A quantum dot of ten unit cubes in two layers

Layer 1:
A B C
D E F
G H I

Layer 2:
· · ·
· · ·
J · ·

Layers are stacked along z, with x to the right and y up the page. Bound the lowest eigenvalue λ of the continuum −∇² in the union of A to J, with ψ = 0 on its surface. Then bound the probabilities of some well-occupied cubes.

Bounds, including those on probabilities, are rounded outwards (lower ones down, upper ones up). Gaps and the probabilities' ranges come from the printed bounds.

Enlarging the dot lowers λ, so the enclosing 3×3×2 box gives λ ≥ π²(1/9 + 1/9 + 1/4) ≥ 4.660. The ball of the same volume 10, with a radius just under 1.3366, lies lower too (Faber–Krahn), so λ ≥ π²/1.3366² ≥ 5.524. Along a wall-to-wall chord of length ℓ, the kinetic energy is at least π²/ℓ² per unit probability. Summed over the axis-parallel chords through a point, 1/ℓ² is 1/9 + 1/9 + 1/4 = 17/36 in G; 1/9 + 1/9 + 1 = 11/9 in A, B, C, D, E, F, H and I; 1/4 + 1 + 1 = 9/4 in J. So λ ≥ 17π²/36 ≥ 4.660.

A plane section, which costs at least its own lowest level (certified separately), can replace two of the chords. Each cube then pays for its section and for the chord normal to it.

normal | sections and their lower bounds | a cheapest cube | λ ≥
x | ADGJ 9.35; BEH, CFI 10.96 | A: 9.35 + π²/9 | 10.44
y | GHIJ 9.35; ABC, DEF 10.96 | G: 9.35 + π²/9 | 10.44
z | ABCDEFGHI 2.19; J 19.73 | G: 2.19 + π²/4 | 4.65

The inscribed 3×3×1 box ABCDEFGHI gives λ ≤ 11π²/9 ≤ 12.07. A better trial state mixes the normalized ground states of two boxes, each extended by zero: u₁ on ABCDEFGHI (3×3×1, level 12.07) and u₂ on GJ (1×1×2, level 22.21). Where they overlap, (∫uᵢuⱼ, ∫∇uᵢ·∇uⱼ) is (0.0769, 0.359) for u₁u₂. These are rounded to the safe side, and ψ = 50u₁ + 3u₂ has ∫ψ² ≥ 2532.07 and ∫|∇ψ|² ≤ 30482.59, so λ ≤ 12.04.

Hersch's method gives each shared face its own number p, and adds p∫ψ² over that face to the energy on one side and −p∫ψ² on the other, which changes nothing in total. Each cube then separates into intervals with these Robin coefficients at their ends (∞ at walls), and λ is at least the lowest cube's level. The table gives each interval's two coefficients and its ground state, with rounded constants and coordinates measured within the cube, and adds up the exact levels, each rounded down.

cube | x ends: ground state | y | z | level ≥
A | (∞, −0.58): sin(1.08x) | (−0.73, ∞): sin(0.876(1−y)) | (∞, ∞): sin(πz) | 1.15 + 0.76 + 9.86 = 11.77
B | (0.58, 0.65): cos(1.05x − 0.50) | (−0.71, ∞): sin(0.906(1−y)) | (∞, ∞): sin(πz) | 1.11 + 0.82 + 9.86 = 11.79
C | (−0.65, ∞): sin(0.990(1−x)) | (−0.65, ∞): sin(0.990(1−y)) | (∞, ∞): sin(πz) | 0.97 + 0.97 + 9.86 = 11.80
D | (∞, −0.37): sin(1.29x) | (−0.25, 0.73): cos(0.506y + 0.46) | (∞, ∞): sin(πz) | 1.66 + 0.25 + 9.86 = 11.77
E | (0.37, 0.71): cos(0.984x − 0.36) | (0.37, 0.71): cos(0.984y − 0.36) | (∞, ∞): sin(πz) | 0.96 + 0.96 + 9.86 = 11.78
F | (−0.71, ∞): sin(0.906(1−x)) | (0.58, 0.65): cos(1.05y − 0.50) | (∞, ∞): sin(πz) | 0.82 + 1.11 + 9.86 = 11.79
G | (∞, 0.25): sin(1.72x) | (∞, 0.25): sin(1.72y) | (∞, 2.83): sin(2.43z) | 2.94 + 2.94 + 5.91 = 11.79
H | (−0.25, 0.73): cos(0.506x + 0.46) | (∞, −0.37): sin(1.29y) | (∞, ∞): sin(πz) | 0.25 + 1.66 + 9.86 = 11.77
I | (−0.73, ∞): sin(0.876(1−x)) | (∞, −0.58): sin(1.08y) | (∞, ∞): sin(πz) | 0.76 + 1.15 + 9.86 = 11.77
J | (∞, ∞): sin(πx) | (∞, ∞): sin(πy) | (−2.83, ∞): sinh(2.81(1−z)) | 9.86 + 9.86 − 7.90 = 11.82

Hence λ ≥ 11.77, set by A, D, H and I, which beats the planes' 10.44. Subdividing tightens this. Each row below uses the optimal p on its grid for the lower bound, and Rayleigh–Ritz with piecewise triquadratic functions for the upper one. Graded parts grow as 1:3:5 from both ends.

parts per side | numbers p | functions | lower | upper | gap/upper | time
1 | 13 | 27 | 11.80 | 12.13 | 2.7% | 10 ms
2 equal | 172 | 399 | 11.86 | 12.05 | 1.6% | 50 ms
4 equal | 1648 | 4095 | 11.916 | 11.970 | 0.45% | 0.5 s
4 graded | 1648 | 4095 | 11.930 | 11.974 | 0.37% | 0.5 s
6 graded | 5868 | 14927 | 11.944 | 11.963 | 0.16% | 4.4 s

Add a potential ±v where the ground state has probability P. As a trial state it gives λ(±v) ≤ λ ± vP, so with λ ≤ 11.963, Hersch's lower bounds on λ(+v) and λ(−v) confine P.

place | v | λ(+v) ≥ | λ(−v) ≥ | proved range of P | best trial state
E | 1 | 12.263 | 11.561 | 30.0% to 40.2% | 35.5%
D | 1 | 12.049 | 11.784 | 8.6% to 17.9% | 12.9%
B | 2 | 12.096 | 11.665 | 6.6% to 14.9% | 10.6%